Replacing the long-range repulsion in a 12-dot piece of the triangular lattice by a short-range lower bound

The dots, with one orbital each, lie on a triangular grid:

 1   2   3   4   5
   6   7   8   9
        10
      11  12

The 20 nearest-neighbour bonds are 1–2–3–4–5, 6–7–8–9, 10–11–12, 1–6, 2–6, 2–7, 3–7, 3–8, 4–8, 4–9, 5–9, 7–10, 8–10 and 10–12. The Hamiltonian is H = −t Σ hᵢⱼ + U Σ nᵢ↑nᵢ↓ + Σ Vᵢⱼnᵢnⱼ, where hᵢⱼ = Σσ (c†ᵢσ cⱼσ + h.c.) hops along a bond. Here t = 1 and U = 6, so energies are in units of t. The last sum has each pair of dots once. At r spacings apart, Vᵢⱼ is 2/r rounded to 0.01.

E₀ is the lowest energy of this finite extended Hubbard model with three electrons. How much of the repulsion can a short-range model keep, while staying below it as an operator?

Bounds are rounded outwards (lower ones down, upper ones up), and the uniform repulsion W is rounded down. Errors come from the printed numbers.

Up to one-body terms the repulsion is ½Σᵢⱼ Vᵢⱼnᵢnⱼ, with Vᵢᵢ = U. Some of its rows are:
dot 1: 6.00, 2.00, 1.00, 0.67, 0.50, 2.00, 1.15, 0.76, 0.55, 0.76, 0.67, 0.55
dot 2: 2.00, 6.00, 2.00, 1.00, 0.67, 2.00, 2.00, 1.15, 0.76, 1.00, 0.76, 0.67
dot 3: 1.00, 2.00, 6.00, 2.00, 1.00, 1.15, 2.00, 2.00, 1.15, 1.15, 0.76, 0.76
dot 6: 2.00, 2.00, 1.15, 0.76, 0.55, 6.00, 2.00, 1.00, 0.67, 1.15, 1.00, 0.76
dot 7: 1.15, 2.00, 2.00, 1.15, 0.76, 2.00, 6.00, 2.00, 1.00, 2.00, 1.15, 1.00
dot 10: 0.76, 1.00, 1.15, 1.00, 0.76, 1.15, 2.00, 2.00, 1.15, 6.00, 2.00, 2.00

Put xᵢ = nᵢ − ρᵢ, with ρ = (0.25, 0.32, 0.2, 0.32, 0.25, 0.29, 0.28, 0.28, 0.29, 0.26, 0.13, 0.13) rounded from the symmetry-averaged density of H's numerical ground state, so that Σxᵢ = 0; all eigenvalues below are on such neutral vectors. If V − W is positive semidefinite on them, dropping ½x·(V − W)x can only lower the energy. This is Onsager's argument, and it leaves the repulsion W and a one-body potential. The simpler model's ground state, tried in the full H, also gives an upper bound. A uniform on-site W can be as large as V's least eigenvalue, 3.252, whose charge pattern is (0.02, 0.21, −0.53, 0.21, 0.02, −0.24, 0.36, 0.36, −0.24, −0.47, 0.14, 0.14). With W = 3.25, the dropped term's mean in H's numerical ground state is spread over V's eigenvectors as follows.

eigenvalue v | ⟨x²⟩ along it | ½(v − 3.25)⟨x²⟩
3.252 | 0.2470 | 0.0002
3.267 | 0.2766 | 0.002
3.410 | 0.2716 | 0.022
3.850 | 0.2402 | 0.072
3.875 | 0.2526 | 0.079
4.016 | 0.1945 | 0.074
4.323 | 0.2479 | 0.133
4.650 | 0.2203 | 0.154
5.905 | 0.1701 | 0.226
7.716 | 0.1092 | 0.244
8.373 | 0.0756 | 0.194

A small semidefinite program then chooses, for each of three ranges, a W that is positive semidefinite on neutral vectors and makes that mean nearly least, and V − W ⪰ 0 is checked exactly after rounding. The table has one entry of each symmetry class where some W isn't 0.

dot or pair | V | W on-site | W up to one bond | W up to two bonds
1 | 6.00 | 3.62 | 5.06 | 5.26
2 | 6.00 | 3.53 | 4.75 | 5.18
3 | 6.00 | 2.88 | 4.38 | 5.23
6 | 6.00 | 3.55 | 4.55 | 4.78
7 | 6.00 | 2.89 | 4.21 | 4.95
10 | 6.00 | 3.36 | 4.60 | 5.00
11 | 6.00 | 3.94 | 5.01 | 5.06
1–2 | 2.00 | 0 | 1.06 | 1.27
1–6 | 2.00 | 0 | 0.95 | 1.11
2–3 | 2.00 | 0 | 0.71 | 1.24
2–6 | 2.00 | 0 | 0.84 | 1.12
2–7 | 2.00 | 0 | 0.59 | 1.10
3–7 | 2.00 | 0 | 0.58 | 1.11
6–7 | 2.00 | 0 | 0.50 | 0.96
7–8 | 2.00 | 0 | 0.61 | 0.98
7–10 | 2.00 | 0 | 0.58 | 0.99
10–11 | 2.00 | 0 | 0.97 | 1.10
11–12 | 2.00 | 0 | 1.17 | 1.24
1–3 | 1.00 | 0 | 0 | 0.34
1–7 | 1.15 | 0 | 0 | 0.32
2–4 | 1.00 | 0 | 0 | 0.24
2–8 | 1.15 | 0 | 0 | 0.27
2–10 | 1.00 | 0 | 0 | 0.14
3–6 | 1.15 | 0 | 0 | 0.31
3–10 | 1.15 | 0 | 0 | 0.28
6–8 | 1.00 | 0 | 0 | 0.08
6–10 | 1.15 | 0 | 0 | 0.19
7–11 | 1.15 | 0 | 0 | 0.22
7–12 | 1.00 | 0 | 0 | 0.12

Each interacting model's energy is certified by Cholesky factorization in every spin sector, in about 0.05 s. The best determinant found gives −5.634, which is 0.199 above the last row's upper bound. Errors are measured from that bound, as shares of this correlation energy.

W | largest eigenvalue of V − W | dropped term's mean in H's state | Σ⟨nᵢ↑nᵢ↓⟩ in the simpler model | E₀ ≥ | E₀ ≤ | lower bound's error
none (Hartree) | 8.37 | 4.947 | 0.19 | −11.567 | −4.722 | 2881%
uniform on-site | 5.12 | 1.200 | 0.07 | −7.305 | −5.639 | 740%
on-site | 4.87 | 1.026 | 0.07 | −7.053 | −5.657 | 613%
up to one bond | 1.77 | 0.256 | 0.04 | −6.097 | −5.803 | 133%
up to two bonds | 0.93 | 0.102 | 0.04 | −5.938 | −5.811 | 53%
all of V | 0.00 | 0.000 | 0.05 | −5.834 | −5.833 | –

Cutting V off in the fluctuations x, while keeping the one-body potential, isn't safe. Taking U alone or U and the bonds' Vᵢⱼ as W leaves least eigenvalues of −2.75 and −2.76 in V − W, and gives energies of about −3.928 and −5.574, both above E₀.